Proving Temple's hypothesis for ¹Σg⁺, ³Σu⁺ and ¹Σu⁺ in two electrons on six charges 3/2 (line, R = 1.5 bohr)

Two electrons move in the continuum around fixed point charges: X(1), X(2), X(3), X(4), X(5) and X(6) lie on a line in that order, with spacing R, where R = 1.5. In atomic units Ĥ = h₁ + h₂ + 1/r₁₂, with h = −∇²/2 − (3/2)/r_X(1) − (3/2)/r_X(2) − (3/2)/r_X(3) − (3/2)/r_X(4) − (3/2)/r_X(5) − (3/2)/r_X(6). Energies omit the Coulomb energy among the centres, 5·(9/4)/1.5 + 4·(9/4)/3 + 3·(9/4)/4.5 + 2·(9/4)/6 + (9/4)/7.5 = 13.05. The point group is D∞h, of whose rotations about the z axis only multiples of 45° are used to sort the states. In each of the sectors ¹Σg⁺ (totally symmetric), ³Σu⁺ (transforming like z) and ¹Σu⁺, the levels are E₀ ≤ E₁ ≤ …, with each multiplet counted once. How much repulsion must a bound on E₁ keep for Temple's inequality to bound E₀?

Bounds are rounded outwards (lower ones and ρ down, upper ones up). Gaps and widths come from the printed numbers, and the gaps are rounded up.

For a normalized ψ of K symmetrized correlated Gaussians, λ = ⟨Ĥ⟩ is an upper bound and r = (Ĥ − λ)ψ is the residual. If λ < ρ ≤ E₁, then (Ĥ − E₀)(Ĥ − ρ) ≥ 0, which gives Temple's E₀ ≥ λ − ‖r‖²/(ρ − λ). Even with half its kinetic energy, h is certified to stay above −7.3. So with T the electrons' kinetic energy and any s > 0, Ĥ + c ≥ (T + s)/2 for c = 14.6 + s/2. Dividing the product by Ĥ + c discounts the residual's short wavelengths, and gives the weighted bound E₀ ≥ λ − μ(ρ + c)/(ρ − λ) for a certified μ ≥ 2⟨r|(T + s)⁻¹|r⟩. Both norms are rounded up far enough to cover the rounding of λ.

The states of h below −1.71 are counted by the eigenvalues above 1 of its Birman–Schwinger kernel. Expanding that in 2310 Sturmians, with a bound on the rest, shows that eigenvalue number 25 is at most 0.998, so there are only 24: 6×σg + 4×σu + 3×πu + 2×πg + δg + δu. Gaussian orbitals |i⟩ approximate those, and 2×σu + πg + πu + 2×σg more allow for correlation. Bounds on their residuals prove h ≥ Σ eᵢ|i⟩⟨i| − 1.71(1 − P), where P projects on all 32. These are the main ones used below, with their radius about the centre of charge, their mean inverse distance from each kind of centre (which shows where they sit) and their e:

orbital | √⟨r²⟩ | ⟨1/r_X(1)⟩ | ⟨1/r_X(2)⟩ | ⟨1/r_X(3)⟩ | e
1σg | 1.41 | 0.30 | 0.58 | 1.10 | −4.677
1σu | 2.14 | 0.39 | 0.82 | 0.72 | −4.344
2σg | 2.58 | 0.50 | 0.80 | 0.59 | −3.976
2σu | 2.73 | 0.58 | 0.55 | 0.74 | −3.582
3σg | 3.4 | 0.77 | 0.54 | 0.41 | −3.078
3σu | 3.2 | 0.67 | 0.63 | 0.59 | −2.833

Without repulsion a configuration has its bare energy, the sum of its e. A state with an electron outside P is only known to lie above −4.677 − 1.71 = −6.387, a ceiling on every bound from these orbitals. Bazley's projection restores part of the repulsion: by Cauchy–Schwarz, 1/r₁₂ is at least the operator that is (Q r₁₂ Q)⁻¹ on a set Q of configurations and 0 elsewhere, so that replacement lowers every level. A bound is set either by an eigenvalue of the matrix inside Q or by something left outside. Q starts from the lowest two configurations. Each later step adds the lowest one outside if that holds the bound down, and otherwise the one that gains most at that step. The first few give a certificate: with their bare energies D on a diagonal and a rounded matrix M ≥ Q r₁₂ Q, completing squares in D + M⁻¹ − x leaves as many negative ones as there are eigenvalues below x. That is done with the exact M⁻¹ and shown rounded, without terms under 0.0005, and rounding M and x can leave it a little below the table's row for the same configurations. The conclusions use each table's last row, and not these short certificates. Each table also shows how far below λ the two bounds on E₀ fall with that ρ, rounded up.

¹Σg⁺ has 8·9/2 (σg⊗σg) + 6·7/2 (σu⊗σu) + 4·5/2 (πu⊗πu) + 3·4/2 (πg⊗πg) + 1·2/2 (δg⊗δg) + 1·2/2 (δu⊗δu) = 75 configurations. With K = 256 (71 s), λ = −8.722649, ‖r‖² = 0.109, s = 2, c = 15.6 and μ = 2.15×10⁻⁵.

added to Q | its bare energy | ρ set by | ρ | ρ − λ | Temple gap | weighted gap
nothing |  | (1σu)² | −8.688 | 0.034649 | 3.15 | 0.004289
(1σg)² | −4.677 − 4.677 = −9.354 | (1σu)² | −8.688 | 0.034649 | 3.15 | 0.004289
(1σu)² | −4.344 − 4.344 = −8.688 | 1σg 2σg | −8.653 | 0.069649 | 1.57 | 0.002145
1σg 2σg | −4.677 − 3.976 = −8.653 | Q's matrix | −8.294 | 0.428649 | 0.255 | 0.000367
1σu 2σu | −4.344 − 3.582 = −7.926 | Q's matrix | −8.271 | 0.451649 | 0.242 | 0.000349
(2σg)² | −3.976 − 3.976 = −7.952 | Q's matrix | −8.259 | 0.463649 | 0.236 | 0.000341
(2σu)² | −3.582 − 3.582 = −7.164 | Q's matrix | −8.253 | 0.469649 | 0.233 | 0.000337
all 75 |  | Q's matrix | −8.223 | 0.499649 | 0.219 | 0.000318

Dropping the repulsion already gives ρ > λ. For the first three, with x = −8.295:

rows of M | rows of M⁻¹, to four decimals | diagonal of D + M⁻¹ − x
1.763  −0.595  0.577 | 0.6388  0.1081  −0.1074 | −0.4202
−0.595  2.613  −0.910 | 0.1081  0.4561  0.1402 | 0.0631
0.577  −0.910  2.516 | −0.1074  0.1402  0.4728 | 0.1148

The quadratic form is about −0.420(v₁ − 0.257v₂ + 0.256v₃)² + 0.142(v₃ + 0.791v₂)² + 0.0019v₂². Outside Q nothing is below (2σg)² at −7.952, so E₁ ≥ −8.295, against the table's −8.294.

³Σu⁺ has 8·6 (σg⊗σu) + 4·3 (πu⊗πg) + 1·1 (δg⊗δu) = 61 configurations. With K = 256 (55 s), λ = −8.631464, ‖r‖² = 0.0859, s = 2, c = 15.6 and μ = 1.54×10⁻⁵.

added to Q | its bare energy | ρ set by | ρ | ρ − λ | Temple gap | weighted gap
nothing |  | 1σu 2σg | −8.320 | 0.311464 | 0.276 | 0.000360
1σg 1σu | −4.677 − 4.344 = −9.021 | 1σu 2σg | −8.320 | 0.311464 | 0.276 | 0.000360
1σu 2σg | −4.344 − 3.976 = −8.320 | 1σg 2σu | −8.259 | 0.372464 | 0.231 | 0.000304
1σg 2σu | −4.677 − 3.582 = −8.259 | Q's matrix | −8.021 | 0.610464 | 0.141 | 0.000192
2σg 2σu | −3.976 − 3.582 = −7.558 | Q's matrix | −7.998 | 0.633464 | 0.136 | 0.000185
1σu 3σg | −4.344 − 3.078 = −7.422 | Q's matrix | −7.993 | 0.638464 | 0.135 | 0.000184
2σu 3σg | −3.582 − 3.078 = −6.660 | Q's matrix | −7.989 | 0.642464 | 0.134 | 0.000183
all 61 |  | Q's matrix | −7.982 | 0.649464 | 0.133 | 0.000181

Dropping the repulsion already gives ρ > λ. For the first three, with x = −8.022:

rows of M | rows of M⁻¹, to four decimals | diagonal of D + M⁻¹ − x
2.89  −0.89  0.49 | 0.3804  0.0842  −0.0499 | −0.6186
−0.89  3.69  −0.56 | 0.0842  0.2981  0.0451 | 0.0001
0.49  −0.56  2.79 | −0.0499  0.0451  0.3762 | 0.1392

The quadratic form is about −0.619(v₁ − 0.136v₂ + 0.081v₃)² + 0.143(v₃ + 0.267v₂)² + 0.0014v₂². Outside Q nothing is below 2σg 2σu at −7.558, so E₁ ≥ −8.022, against the table's −8.021.

¹Σu⁺ has 8·6 (σg⊗σu) + 4·3 (πu⊗πg) + 1·1 (δg⊗δu) = 61 configurations. With K = 256 (68 s), λ = −8.355084, ‖r‖² = 0.127, s = 2, c = 15.6 and μ = 2.92×10⁻⁵.

added to Q | its bare energy | ρ set by | ρ | ρ − λ | Temple gap | weighted gap
nothing |  | 1σu 2σg | −8.320 | 0.035084 | 3.62 | 0.006060
1σg 1σu | −4.677 − 4.344 = −9.021 | 1σu 2σg | −8.320 | 0.035084 | 3.62 | 0.006060
1σu 2σg | −4.344 − 3.976 = −8.320 | 1σg 2σu | −8.259 | 0.096084 | 1.33 | 0.002231
1σg 2σu | −4.677 − 3.582 = −8.259 | Q's matrix | −7.889 | 0.466084 | 0.273 | 0.000484
1σu 3σg | −4.344 − 3.078 = −7.422 | Q's matrix | −7.867 | 0.488084 | 0.261 | 0.000463
2σg 2σu | −3.976 − 3.582 = −7.558 | Q's matrix | −7.859 | 0.496084 | 0.257 | 0.000456
2σg 3σu | −3.976 − 2.833 = −6.809 | Q's matrix | −7.851 | 0.504084 | 0.252 | 0.000449
all 61 |  | Q's matrix | −7.823 | 0.532084 | 0.239 | 0.000427

Dropping the repulsion already gives ρ > λ. For the first three, with x = −7.89:

rows of M | rows of M⁻¹, to four decimals | diagonal of D + M⁻¹ − x
1.697  −0.396  0.668 | 0.6624  0.0679  −0.1455 | −0.4686
−0.396  2.097  −0.824 | 0.0679  0.5500  0.1535 | 0.1200
0.668  −0.824  2.657 | −0.1455  0.1535  0.4605 | 0.0915

The quadratic form is about −0.469(v₁ − 0.145v₂ + 0.310v₃)² + 0.137(v₃ + 0.969v₂)² + 0.0016v₂². Outside Q nothing is below 2σg 2σu at −7.558, so E₁ ≥ −7.89, against the table's −7.889.

Below, E₀ is enclosed by λ and the smallest gap. Separate Ritz calculations bound E₁ from above. The width of E₀'s enclosure is given relative to the ionization energy (the ion's ground energy, from a separate trial function, less this level's upper bound: −4.672 + 8.722 = 4.050 for ¹Σg⁺, −4.672 + 8.631 = 3.959 for ³Σu⁺, −4.672 + 8.355 = 3.683 for ¹Σu⁺).

sector | leading configurations of E₀ → E₁ (uncertified) | E₀ | width | E₁ | E₁ − E₀
¹Σg⁺ | (1σg)² (79%) → (1σu)² (45%) | [−8.722967, −8.722649] | 0.0079% | [−8.223, −8.176] | [0.499, 0.547]
³Σu⁺ | 1σg 1σu (96%) → 1σu 2σg (88%) | [−8.631645, −8.631464] | 0.0046% | [−7.982, −7.956] | [0.649, 0.676]
¹Σu⁺ | 1σg 1σu (81%) → 1σu 2σg (43%) | [−8.355511, −8.355084] | 0.012% | [−7.823, −7.765] | [0.532, 0.591]

The lowest triplet is ³Σu⁺, as the same methods give ³Σg⁺ ≥ −8.264, ³Πu ≥ −7.142, ³Πg ≥ −6.943 and at least −6.392 in every other sector.